Building a superpotential for the log-cosh potential in four dimensions, one function at a time

In the continuum in four dimensions, H = −∇² + V(r) (ħ = 1, mass ½), with V(r) = 0.5 ln(cosh(r)). Bound the lowest level E with ℓ = 0 and with ℓ = 2 by factorizing H. Errors are relative to the kinetic energy.

Bounds are rounded outwards (lower ones down, upper ones up). Errors come from the printed numbers, unless stated otherwise.

For ℓ = 0 and any φ(r), let A = d/dr − 3/(2r) + φ. On reduced radial functions H = A†A + L, where L = V + φ′ + 3φ/r − φ², so E ≥ inf L (Barta), as A†A ≥ 0. If the solution of Au = 0 has a finite norm and energy, it gives the upper bound ⟨L⟩. Maximizing inf L is a convex problem. Of 32 candidate terms, each step adds the one that does best and can be rounded and proved in interval arithmetic, with near ties going to the shorter formula. A few of the others, picked by rank, are compared with it, using unrounded and uncertified optima. The tables give each step's bounds, L at a few radii, and the time to round and prove the lower bound. Errors are measured from the middle of the node count's interval.

1. Alone, r e^(−0.1r) leaves an error of 1.2%. Using r/(25 + r²) instead would make it 7.3 times as large, and using r/√(25 + r²) instead would make it 7.7 times as large. With φ = 0.392r e^(−0.1r), L = 0.5 ln(cosh(r)) + 1.568e^(−0.1r) − 0.0392r e^(−0.1r) − 0.153664r²e^(−0.2r) ≥ 1.469, tightest at r ≈ 2.6.
2. Adding r e^(−0.04r²) removes 61% of the error. That gain would be 85% as large with r/(25 + r²), under 1% with e^(−2r) and under 1% with a constant. With φ = 0.43r e^(−0.1r) − 0.0348r e^(−0.04r²), L = 0.5 ln(cosh(r)) + 1.72e^(−0.1r) − 0.043r e^(−0.1r) − 0.1849r²e^(−0.2r) − 0.1392e^(−0.04r²) + 0.002784r²e^(−0.04r²) + 0.029928r²e^(−0.02r(5 + 2r)) − 0.00121104r²e^(−0.08r²) ≥ 1.4734, tightest at r ≈ 1.4 and 3.5.
3. Adding r/(25 + r²) removes 74% of the error. That gain would be 33% as large with r e^(−0.25r²), 3.6% with e^(−0.1r) and under 1% with 1/r. With φ = 0.35r e^(−0.1r) − 0.1536r e^(−0.04r²) + 4.851r/(25 + r²), φ′ = 0.035(10 − r)e^(−0.1r) + 0.006144(2r² − 25)e^(−0.04r²) − 4.851(5 + r)(r − 5)/(25 + r²)² and L ≥ 1.47545, tightest at r ≈ 1.7, 2.6 and 4.4.
4. Adding r e^(−2r) removes 46% of the error. That gain would be 98% as large with r/(0.25 + r²). With φ = 0.343r e^(−0.1r) − 0.162r e^(−0.04r²) + 5.224r/(25 + r²) − 0.015r e^(−2r), φ′ = 0.0343(10 − r)e^(−0.1r) + 0.00648(2r² − 25)e^(−0.04r²) − 5.224(5 + r)(r − 5)/(25 + r²)² + 0.015(2r − 1)e^(−2r) and L ≥ 1.47578, tightest at r ≈ 1.3 and 2.7.
5. Adding √r removes 49% of the error. That gain would be 74% as large with √(0.5 + r). With φ = 0.37r e^(−0.1r) − 0.122r e^(−0.04r²) + 3.25r/(25 + r²) − 0.054r e^(−2r) + 0.01763√r, φ′ = 0.037(10 − r)e^(−0.1r) + 0.00488(2r² − 25)e^(−0.04r²) − 3.25(5 + r)(r − 5)/(25 + r²)² + 0.054(2r − 1)e^(−2r) + 0.008815/√r and L ≥ 1.47597, tightest at r ≈ 1.3 and 2.3.

A validated node count gives 1.47617005 < E < 1.47617006, with a kinetic energy near 0.592.
step | lower | error | upper | error | L(0.6) | L(1.5) | L(2.3) | L(3.4) | L(5) | time
1 | 1.469 | 1.2% | u ∉ L² | – | 1.4905 | 1.4706 | 1.4695 | 1.4752 | 1.5724 | 20 ms
2 | 1.4734 | 0.47% | u ∉ L² | – | 1.4949 | 1.4736 | 1.4758 | 1.4734 | 1.5030 | 40 ms
3 | 1.47545 | 0.12% | 1.4761734 | 0.00057% | 1.4931 | 1.47555 | 1.47552 | 1.47568 | 1.47681 | 0.1 s
4 | 1.47578 | 0.066% | 1.4761720 | 0.00033% | 1.48121 | 1.47593 | 1.47593 | 1.47616 | 1.47659 | 0.2 s
5 | 1.47597 | 0.034% | 1.4761732 | 0.00053% | 1.47612 | 1.47598 | 1.47597 | 1.47616 | 1.47890 | 0.2 s

Refitting without one term multiplies the final unrounded error by 71 (r e^(−0.1r)), 6.4 (r e^(−0.04r²)), 3.9 (r/(25 + r²)), 3.7 (r e^(−2r)) and 2.0 (√r). At step 4 the dual optimum (uncertified), the lowest-energy distribution that these terms can't rule out, puts probabilities 0.315, 0.599 and 0.086 at r ≈ 1.22, 2.76 and 4.60. Its ⟨r⟩ ≈ 2.43 and ⟨V⟩ ≈ 0.884 compare with the true 2.44 and 0.884.

For ℓ = 2, L = V + φ′ + 7φ/r − φ².

1. Alone, r e^(−0.1r) leaves an error of 3.6%. Using r/√(25 + r²) instead would make it about the same, and using √r instead would make it 1.8 times as large. With φ = 0.36r e^(−0.1r), L = 0.5 ln(cosh(r)) + 2.88e^(−0.1r) − 0.036r e^(−0.1r) − 0.1296r²e^(−0.2r) ≥ 2.554, tightest at r ≈ 3.8.
2. Adding r e^(−0.04r²) removes 90% of the error. That gain would be 90% as large with r/(25 + r²). With φ = 0.425r e^(−0.1r) − 0.0699r e^(−0.04r²), L = 0.5 ln(cosh(r)) + 3.4e^(−0.1r) − 0.0425r e^(−0.1r) − 0.180625r²e^(−0.2r) − 0.5592e^(−0.04r²) + 0.005592r²e^(−0.04r²) + 0.059415r²e^(−0.02r(5 + 2r)) − 0.00488601r²e^(−0.08r²) ≥ 2.5855, tightest at r ≈ 2.3 and 4.7.
3. Adding r e^(−0.01r²) removes 31% of the error. That gain would be 94% as large with r/(25 + r²). With φ = 0.5r e^(−0.1r) − 0.08r e^(−0.04r²) − 0.0521r e^(−0.01r²), φ′ = 0.05(10 − r)e^(−0.1r) + 0.0032(2r² − 25)e^(−0.04r²) + 0.001042(r² − 50)e^(−0.01r²) and L ≥ 2.5866, tightest at r ≈ 3.0 and 5.0.

A validated node count gives 2.58903 < E < 2.58904, with a kinetic energy near 0.976.
step | lower | error | upper | error | L(2) | L(2.8) | L(3.8) | L(5) | L(7) | time
1 | 2.554 | 3.6% | u ∉ L² | – | 2.614 | 2.575 | 2.554 | 2.599 | 2.892 | 20 ms
2 | 2.5855 | 0.36% | u ∉ L² | – | 2.5864 | 2.5863 | 2.5871 | 2.5862 | 2.6703 | 60 ms
3 | 2.5866 | 0.25% | u ∉ L² | – | 2.5965 | 2.5869 | 2.5876 | 2.5868 | 2.6346 | 80 ms

At step 3 the dual optimum (uncertified), the lowest-energy distribution that these terms can't rule out, puts probabilities 0.56 and 0.44 at r ≈ 3.0 and 5.1. Its ⟨r⟩ ≈ 3.92 and ⟨V⟩ ≈ 1.62 compare with the true 3.92 and 1.61.